Seven quantum particles joined as a network of 9 bonds: bounds from springs

Seven distinguishable particles of mass 1 move in the three-dimensional continuum at zero total momentum. They are bonded along 12, 16, 23, 25, 34, 36, 45, 56, 67, and H = Σpᵢ²/2mᵢ + Σ_bonds v(r), with ħ = 1. Bound the ground-state energy E for v = ln r and v = r.

Bounds are rounded outwards (lower ones down, upper ones up), and the constants in their formulas in the safe direction. Percentages come from the printed numbers.

If the kinetic energy is at least Σap², with each p conjugate to its bond, then E is at least the sum of the lowest levels e(a) of ap² + v. The naive split divides each particle's 1/2m equally among its bonds. Any springs kr²/2 on the bonds give a split that wastes nothing: if their ground state has ⟨r²⟩ = (3/2)D on a bond, then a = kD²/2 and p = Σₗ⟨rₗ·r⟩pₗ/⟨r²⟩ (optimized Hall–Post). In the tables D, a and e are rounded down in turn, and sums count each bond of a row. For k = 1 the normal modes' z = ω² solve (z − 3)²(z⁴ − 12z³ + 46z² − 64z + 28) = 0, and are 0.849, 1.49, 3, 3, 3.74, 5.92, so Σω = ΣD ≈ 9.973.
bonds | naive a | D | a
12 | 1/4 + 1/6 = 5/12 | 1.130439 | 0.638946
16 | 1/4 + 1/8 = 3/8 | 1.106177 | 0.611813
23, 25 | 1/6 + 1/6 = 1/3 | 1.056812 | 0.558425
34, 45 | 1/6 + 1/4 = 5/12 | 1.130439 | 0.638946
36, 56 | 1/6 + 1/8 = 7/24 | 1.029689 | 0.530129
67 | 1/8 + 1/2 = 5/8 | 1.302684 | 0.848492

For v = ln r, scaling gives e(a) ≥ 1.04433 + (ln a)/2. The best springs obey k ∝ 1/D, solved by iteration (0.07 s) and rounded.
bond | naive e | e at k = 1 | tuned k | D | a | e
12 | 0.6065 | 0.82036 | 0.88 | 1.19095 | 0.62407 | 0.80858
16 | 0.5539 | 0.79866 | 0.9 | 1.16290 | 0.60855 | 0.79599
23 (×2) | 0.4950 | 0.75301 | 0.97 | 1.08108 | 0.56683 | 0.76048
34 (×2) | 0.6065 | 0.82036 | 0.88 | 1.19218 | 0.62536 | 0.80961
36 (×2) | 0.4282 | 0.72701 | 1 | 1.04961 | 0.55084 | 0.74617
67 | 0.8093 | 0.96218 | 0.67 | 1.56919 | 0.82488 | 0.94807
Summing over bonds gives E ≥ 5.0291 (naive), 7.18196 (k = 1) and 7.18516 (tuned k). Parabolas α + 0.404 kr²/2 that touch v lie above it, so envelope theory gives Σα + (3/2)Σω ≤ 0.0537 + 14.1612 × √0.404, and E ≤ 9.0547. A Gaussian with variances sD has ⟨H⟩ ≤ 3.5403/s + 4.5 ln s + 3.9737, so E ≤ 7.3944 at s = 0.787. Write it as exp(−ρ²/4s). Any function of this hyperradius ρ sees at most −0.78674∇² + 9 ln ρ − 8.7783 in 18 dimensions, the operator that reproduces those terms, so E ≤ 7.3530.
Thus 7.18516 ≤ E ≤ 7.3530. Relative to ⟨T⟩ = 4.5, the three splits fall short by 52%, 3.8% and 3.7%, and the envelope misses by 38%. Tuning the springs closes 2% of the gap left at k = 1.

For v = r, scaling gives e(a) ≥ 2.3381 a^(1/3). The best springs obey k ∝ 1/√D, solved by iteration (0.07 s) and rounded.
bond | naive e | e at k = 1 | tuned k | D | a | e
12 | 1.746 | 2.01380 | 0.95 | 1.154078 | 0.632650 | 2.00717
16 | 1.686 | 1.98488 | 0.96 | 1.127963 | 0.610704 | 1.98368
23 (×2) | 1.621 | 1.92538 | 0.99 | 1.065745 | 0.562227 | 1.92974
34 (×2) | 1.746 | 2.01380 | 0.95 | 1.154716 | 0.633350 | 2.00791
36 (×2) | 1.550 | 1.89230 | 1 | 1.037513 | 0.538216 | 1.90187
67 | 1.999 | 2.21349 | 0.86 | 1.397429 | 0.839707 | 2.20583
Summing over bonds gives E ≥ 15.265 (naive), 17.87513 (k = 1) and 17.87572 (tuned k). Parabolas α + 0.743 kr²/2 that touch v lie above it, so envelope theory gives Σα + (3/2)Σω ≤ 6.314 + 14.641 × √0.743, and E ≤ 18.935. A Gaussian with variances sD has ⟨H⟩ ≤ 3.6601/s + 15.271 √s, so E ≤ 17.928 at s = 0.613. Functions of its hyperradius see at most −0.81336∇² + 3.6498 ρ in 18 dimensions, so E ≤ 17.917.
Thus 17.87572 ≤ E ≤ 17.917. Relative to the best upper bound, the three splits fall short by 15%, 0.23% and 0.23%, and the envelope misses by 5.7%. Tuning the springs closes 1% of the gap left at k = 1.